Building the Kantorovich potential of five electrons on 10 sites of a face-centred cubic lattice

A finite lattice model has five electrons, at most one per site. With coordinates in units of 1/√2, the sites are A (1,1,0), B (2,2,0), C (1,0,1), D (2,1,1), E (1,1,2), F (2,2,2), G (2,1,3), H (1,2,3), J (3,2,3), K (0,2,4). The softened Coulomb pair energy 120/√(r² + 1) is rounded to w = 85, 69, 60, 54, 49, 45, 42, 38, 36 at squared distances r² = 1, 2, 3, 4, 5, 6, 7, 9, 10. The mean occupations are ρ = A 0.3, B 0.7, C 0.7, D 0.5, E 0.4, F 0.45, G 0.4, H 0.55, J 0.45, K 0.55. A plan is a mixture of configurations (lists of occupied sites) with these means, and V is the least mean repulsion of any plan. No quantum state with these occupations has less.

The pair energies are
   B  C  D  E  F  G  H  J  K
A 85 85 85 69 60 49 49 42 38
B    60 85 60 69 49 49 49 36
C       85 85 60 60 54 45 42
D          85 85 69 60 60 42
E             85 85 85 60 60
F                85 85 85 54
G                   85 85 60
H                      69 85
J                         49

Given any potential u on the sites, call a configuration's repulsion minus its sum of u its net energy. If c is the lowest of the 252 net energies, averaging gives V ≥ c + Σ u_i ρ_i. Start from the Fermi–Amaldi potential, 4/5 of Σ_{j≠i} w_ij ρ_j, rounded: u = A 242, B 203, C 214, D 262, E 275, F 267, G 253, H 241, J 216, K 182. The lowest is ADEJK, with c = 590 − 242 − 262 − 275 − 216 − 182 = −587, so V ≥ −587 + 1156.7 = 569.7.

If every lowest configuration has at most k electrons in a set S, but ρ(S) > k, raising u on S by δ gains δ(ρ(S) − k), until a fuller configuration ties. Each step scans many sets for an S with a large gain. It lists the configurations that are lowest, then one that ties with them soonest and its present net energy.
1. S = BCHK has ρ = 2.5 but gets 1 from ADEJK. ABEJK has 2 there, at 548 − 242 − 203 − 275 − 216 − 182 = −570, so δ = 17. Now u = (242, 220, 231, 262, 275, 267, 253, 258, 216, 199), c = −604, V ≥ 595.2.
2. S = BCDEFH has ρ = 3.3 but gets 2 from ABEJK, ADEJK. BCEJK has 3 there, at 546 − 220 − 231 − 275 − 216 − 199 = −595, so δ = 9. Now u = (242, 229, 240, 271, 284, 276, 253, 267, 216, 199), c = −622, V ≥ 606.9.
3. S = CD has ρ = 1.2 but gets at most 1 from ABEJK, ADEJK, BCEJK, BCFGK. BCDHK has 2 there, at 598 − 229 − 240 − 271 − 267 − 199 = −608, so δ = 14. Now u = (242, 229, 254, 285, 284, 276, 253, 267, 216, 199), c = −636, V ≥ 609.7.
4. S = AFH has ρ = 1.3 but gets at most 1 from ADEJK, BCDHK, BCEJK, BCFGK. ACFGK has 2 there, at 593 − 242 − 254 − 276 − 253 − 199 = −631, so δ = 5. Now u = (247, 229, 254, 285, 284, 281, 253, 272, 216, 199), c = −641, V ≥ 611.2.
5. S = BEGHJ has ρ = 2.5 but gets at most 2 from ACFGK, ACFHK, ADEJK, ADFHK, BCDHK, BCFGK, BCFHK. ADEHJ has 3 there, at 664 − 247 − 285 − 284 − 272 − 216 = −640, so δ = 1. Now u = (247, 230, 254, 285, 285, 281, 254, 273, 217, 199), c = −643, V ≥ 611.7.
6. S = BDEF has ρ = 2.05 but gets 2 from ADEHJ, ADEJK, BCDHJ, BCDHK, BCEHJ, BCFGK, BCFHK. BCEFK has 3 there, at 611 − 230 − 254 − 285 − 281 − 199 = −638, so δ = 5. Now u = (247, 235, 254, 290, 290, 286, 254, 273, 217, 199), c = −653, V ≥ 611.95.

The lowest configurations can now be mixed into ρ, and such a plan attains the bound:
probability | configuration | repulsion | sum of u
0.4 | BCFGK | 60 + 69 + 49 + 36 + 60 + 60 + 42 + 85 + 54 + 60 = 575 | 1228
0.3 | ADEHJ | 85 + 69 + 49 + 42 + 85 + 60 + 60 + 85 + 60 + 69 = 664 | 1317
0.1 | BCDHJ | 60 + 85 + 49 + 49 + 85 + 54 + 45 + 60 + 60 + 69 = 616 | 1269
0.1 | BCDHK | 60 + 85 + 49 + 36 + 85 + 54 + 42 + 60 + 42 + 85 = 598 | 1251
0.05 | BCEFK | 60 + 60 + 69 + 36 + 85 + 60 + 42 + 85 + 60 + 54 = 611 | 1264
0.05 | BCEHJ | 60 + 60 + 49 + 49 + 85 + 54 + 45 + 85 + 60 + 69 = 616 | 1269
Hence V = 0.4·575 + 0.3·664 + 0.1·616 + 0.1·598 + 0.05·611 + 0.05·616 = 611.95, which is 110.84 below the mean field, Σ_{i<j} w_ij ρ_i ρ_j ≈ 722.79. Relative to that 110.84, the gap was 38% initially, 15% after step 1, 2.0% after step 3 and 0.23% after step 5.

Other starting points would have given:
trial potential | u, rounded | lowest | V ≥ | gap
zero | 0, 0, 0, 0, 0, 0, 0, 0, 0, 0 | ABCJK | 531 | 73%
the Hartree potential Σ_{j≠i} w_ij ρ_j | 302, 253, 268, 327, 344, 334, 316, 301, 270, 228 | ADEJK | 564.55 | 43%
the potential of ρ less the one unit of charge nearest the site (its own first) | 243, 228, 243, 285, 293, 287, 265, 263, 223, 190 | ADEJK | 602.95 | 8.1%